Is the CCSD density matrix that of any state? ClOO⁺ with O1–O2–Cl at 150°, (6e, 6o)

The model geometry is Cs, with these bond lengths in Å: O1–O2 1.15; Cl–O2 1.78. Angle: Cl–O2–O1 120°. From there the angle O1–O2–Cl is set to 150°. H is the Coulomb Hamiltonian of 6 electrons in the 6 natural orbitals of a ¹A′ CASSCF/def2-SVP solution, with 13 inner orbitals (11 a′, 2 a″) kept full. This finite model is defined by its integrals in double precision, and its lower bounds say nothing about the continuum.

Orbitals (Cs labels; main atomic weights):
1 (a′): σ(O1–O2); O1 2p 48%, O2 2p 45%
2 (a′): σ(Cl–O2); O2 2p 63%, Cl 3p 26%
3 (a″): π(O1–O2); O2 2p 56%, O1 2p 42%
4 (a″): π*(O1–O2); O1 2p 55%, O2 2p 39%
5 (a′): σ*(Cl–O2); Cl 3p 52%, O2 2s 11%, non-valence 14%
6 (a′): σ*(O1–O2); O2 2p 35%, O1 2p 32%

The determinant Φ with occupations |222000⟩ lies at −608.2689 hartree. E is H's lowest singlet eigenvalue, in millihartree (mEh) from there, and −E will be called the correlation energy. Which positivity conditions do the CCSD moments break, and does that take the CCSD energy below E?

Energy bounds are rounded outwards (lower ones down, upper ones up), and the Hartree–Fock, MP2, CCSD and CCSD(T) energies towards E. The bounds' gaps, and the percentages that follow, come from the printed numbers.

⟨H⟩ is linear in the one- and two-electron density matrices (the moments), so its minimum under conditions that every state obeys is a lower bound, here certified in interval arithmetic. The minimizing moments are called the optimum. With annihilators a, occupations n = a†a and their total N, ⟨B†B⟩ ≥ 0 for any linear combination B of monomials aa (D), a†a† (Q) or a†a (G). For aaa (T1) or a†aa (T2), the three-electron terms cancel in ⟨B†B + BB†⟩ ≥ 0. The moments are spin-invariant, and obey the sum rules ⟨X(N − 6)⟩ = ⟨XS_z⟩ = 0 for X = 1 or a†a.

Full CI (95 ¹A′ functions) gives a state Ψ with the leading weights |222000⟩ 0.915, |220200⟩ 0.038, |202020⟩ 0.015, |121101⟩ 0.011, |211110⟩ 0.0037, |022002⟩ 0.0035. Ψ proves E ≤ −155.086 and is numerically exact, so a lower bound's gap to that is its own slack. MP2, CCSD (iterated from the CISD amplitudes) and CCSD(T) are floating-point values for the same H, on the restricted Hartree–Fock solution that Φ relaxes to. Its HOMO–LUMO gap is 0.83 hartree. In mEh from Φ, it lies at −0.723, MP2 at −139.021, CCSD at −153.143 and CCSD(T) at −153.666.

The CCSD moments are symmetrized matrix elements between its left (Λ) and right states. They obey the sum rules and give its energy, but since the two states differ, squares need not be positive. Like the optima, they are uncertified. In this selection, n with no arrow counts both spins, and S is an orbital's spin.
rounded mean of | Ψ | CCSD | DQG+T1+T2 | DQG
n₁ | 1.970 | 1.971 | 1.969 | 1.966
n₂ | 1.955 | 1.957 | 1.955 | 1.949
n₃ | 1.900 | 1.904 | 1.900 | 1.890
n₄ | 0.100 | 0.096 | 0.100 | 0.111
n₅ | 0.046 | 0.045 | 0.047 | 0.051
n₆ | 0.029 | 0.027 | 0.029 | 0.032
a†₄↑a†₄↓a₃↓a₃↑ | −0.193 | −0.191 | −0.193 | −0.204
a†₅↑a†₅↓a₂↓a₂↑ | −0.124 | −0.123 | −0.125 | −0.137
a†₆↑a†₆↓a₁↓a₁↑ | −0.063 | −0.063 | −0.065 | −0.073
S₃·S₄ | −0.011 | −0.011 | −0.011 | −0.010
S₁·S₆ | −0.009 | −0.008 | −0.008 | −0.010

An eigenvalue is the least value of a condition's mean square over B with coefficients of norm 1. For the CCSD moments:
condition | eigenvalue | its operator B
D | −0.00025 | 0.84 a₄↓a₄↑ − 0.46 a₅↓a₅↑ − 0.23 a₆↓a₆↑ + 0.16 a₃↓a₃↑ + …
Q | −0.00025 | 0.83 a†₃↑a†₃↓ − 0.43 a†₂↑a†₂↓ − 0.27 a†₁↑a†₁↓ + 0.16 a†₄↑a†₄↓ + 0.11 a†₁↑a†₂↓ + …
G | −0.00028 | 0.70 a†₃↑a₄↓ + 0.63 a†₂↑a₅↓ + 0.21 a†₂↑a₆↓ − 0.16 a†₁↑a₅↓ + 0.14 a†₁↑a₆↓ + …
T1 | above −10⁻⁵ | –
T2 | −0.00050 | 0.53 n₄↑a₃↑ + 0.45 n₄↓a₃↑ − 0.27 a†₃↓a₄↓a₄↑ − 0.27 a†₆↑a₄↑a₁↑ + 0.24 n₆↑a₃↑ + …

CCSD violates D, for example on orbitals 3 [π(O1–O2)], 4 [π*(O1–O2)] and 5 [σ*(Cl–O2)]. Take B₁ = a₃↓a₃↑, B₂ = a₄↓a₄↑ and B₃ = a₅↓a₅↑.
rounded mean of | Ψ | CCSD
B₁†B₁ = n₃↑n₃↓ | 0.94048 | 0.94231
B₂†B₂ = n₄↑n₄↓ | 0.04032 | 0.03868
B₃†B₃ = n₅↑n₅↓ | 0.01679 | 0.01612
B₁†B₂ = a†₃↑a†₃↓a₄↓a₄↑ | −0.19277 | −0.19065
B₁†B₃ = a†₃↑a†₃↓a₅↓a₅↑ | −0.00820 | −0.00814
B₂†B₃ = a†₄↑a†₄↓a₅↓a₅↑ | 0.00353 | 0.00351
For B = 2B₁ + 10B₂ − B₃, the last column gives ⟨B†B⟩ = 4×0.94231 + 100×0.03868 + 0.01612 − 40×0.19065 + 4×0.00814 − 20×0.00351 = −0.01028, against 0.06211 in Ψ.

CCSD violates Q, for example on orbitals 1 [σ(O1–O2)], 3 [π(O1–O2)] and 4 [π*(O1–O2)]. Take B₁ = a†₄↑a†₄↓, B₂ = a†₃↑a†₃↓ and B₃ = a†₁↑a†₁↓.
rounded mean of | Ψ | CCSD
B₁†B₁ = (1−n₄↑)(1−n₄↓) = 1 − n₄↑ − n₄↓ + n₄↑n₄↓ | 0.94040 | 0.94226
B₂†B₂ = (1−n₃↑)(1−n₃↓) = 1 − n₃↑ − n₃↓ + n₃↑n₃↓ | 0.04023 | 0.03863
B₃†B₃ = (1−n₁↑)(1−n₁↓) = 1 − n₁↑ − n₁↓ + n₁↑n₁↓ | 0.00667 | 0.00611
B₁†B₂ = a₄↓a₄↑a†₃↑a†₃↓ = a†₃↑a†₃↓a₄↓a₄↑ | −0.19277 | −0.19065
B₁†B₃ = a₄↓a₄↑a†₁↑a†₁↓ = a†₁↑a†₁↓a₄↓a₄↑ | −0.01280 | −0.01282
B₂†B₃ = a₃↓a₃↑a†₁↑a†₁↓ = a†₁↑a†₁↓a₃↓a₃↑ | 0.00372 | 0.00383
For B = B₁ + 5B₂ − B₃, the last column gives ⟨B†B⟩ = 0.94226 + 25×0.03863 + 0.00611 − 10×0.19065 + 2×0.01282 − 10×0.00383 = −0.00504, against 0.01352 in Ψ.

CCSD violates G, for example on orbitals 2 [σ(Cl–O2)], 3 [π(O1–O2)], 4 [π*(O1–O2)], 5 [σ*(Cl–O2)] and 6 [σ*(O1–O2)]. Take B₁ = a†₄↑a₂↓, B₂ = a†₃↑a₆↓ and B₃ = a†₃↑a₅↓.
rounded mean of | Ψ | CCSD
B₁†B₁ = n₂↓(1−n₄↑) = n₂↓ − n₂↓n₄↑ | 0.93068 | 0.93174
B₂†B₂ = (1−n₃↑)n₆↓ = n₆↓ − n₃↑n₆↓ | 0.00517 | 0.00409
B₃†B₃ = (1−n₃↑)n₅↓ = n₅↓ − n₃↑n₅↓ | 0.00373 | 0.00230
B₁†B₂ = a†₂↓a₄↑a†₃↑a₆↓ = a†₂↓a†₃↑a₆↓a₄↑ | −0.01825 | −0.01748
B₁†B₃ = a†₂↓a₄↑a†₃↑a₅↓ = a†₂↓a†₃↑a₅↓a₄↑ | −0.03529 | −0.03412
B₂†B₃ = (1 − n₃↑)a†₆↓a₅↓ | −0.00148 | −0.00143
For B = B₁ + 10B₂ + 19B₃, the last column gives ⟨B†B⟩ = 0.93174 + 100×0.00409 + 361×0.00230 − 20×0.01748 − 38×0.03412 − 380×0.00143 = −0.01852, against 0.52579 in Ψ.

The lower bounds L are:
conditions | L | gap over −E | seconds
DQ | −757.303 | 388% | 0.07
DQG | −164.309 | 5.9% | 0.2
DQG+T1 | −158.661 | 2.3% | 0.2
DQG+T1+T2 | −155.759 | 0.43% | 1
Each comes with an identity ⟨H⟩ − L = a sum of squares, which holds for any moments that obey the sum rules. Split by condition, the certificates found give, in mEh:
certificate | moments | D | Q | G | T1 | T2 | rounding | ⟨H⟩ − L
DQ | Ψ | 312.185 | 290.031 | – | – | – | 0.001 | 602.217
DQ | CCSD | 314.417 | 289.743 | – | – | – | 0.000 | 604.160
DQG | Ψ | 0.695 | 0.896 | 7.631 | – | – | 0.001 | 9.223
DQG | CCSD | 0.613 | 0.891 | 9.663 | – | – | −0.001 | 11.166
DQG+T1 | Ψ | 0.291 | 0.259 | 2.295 | 0.729 | – | 0.001 | 3.575
DQG+T1 | CCSD | −0.036 | 0.016 | 4.814 | 0.724 | – | 0.000 | 5.518
DQG+T1+T2 | Ψ | 0.004 | 0.002 | 0.358 | 0.004 | 0.304 | 0.001 | 0.673
DQG+T1+T2 | CCSD | 0.001 | 0.002 | 1.408 | 0.011 | 1.194 | 0.000 | 2.616

CCSD is at least 1.943 mEh above E (about 1.3% of −E), although no state has its moments. CCSD(T) is at least 1.420 mEh above E (about 0.92% of −E). MP2 is at least 16.065 mEh above E (about 10% of −E).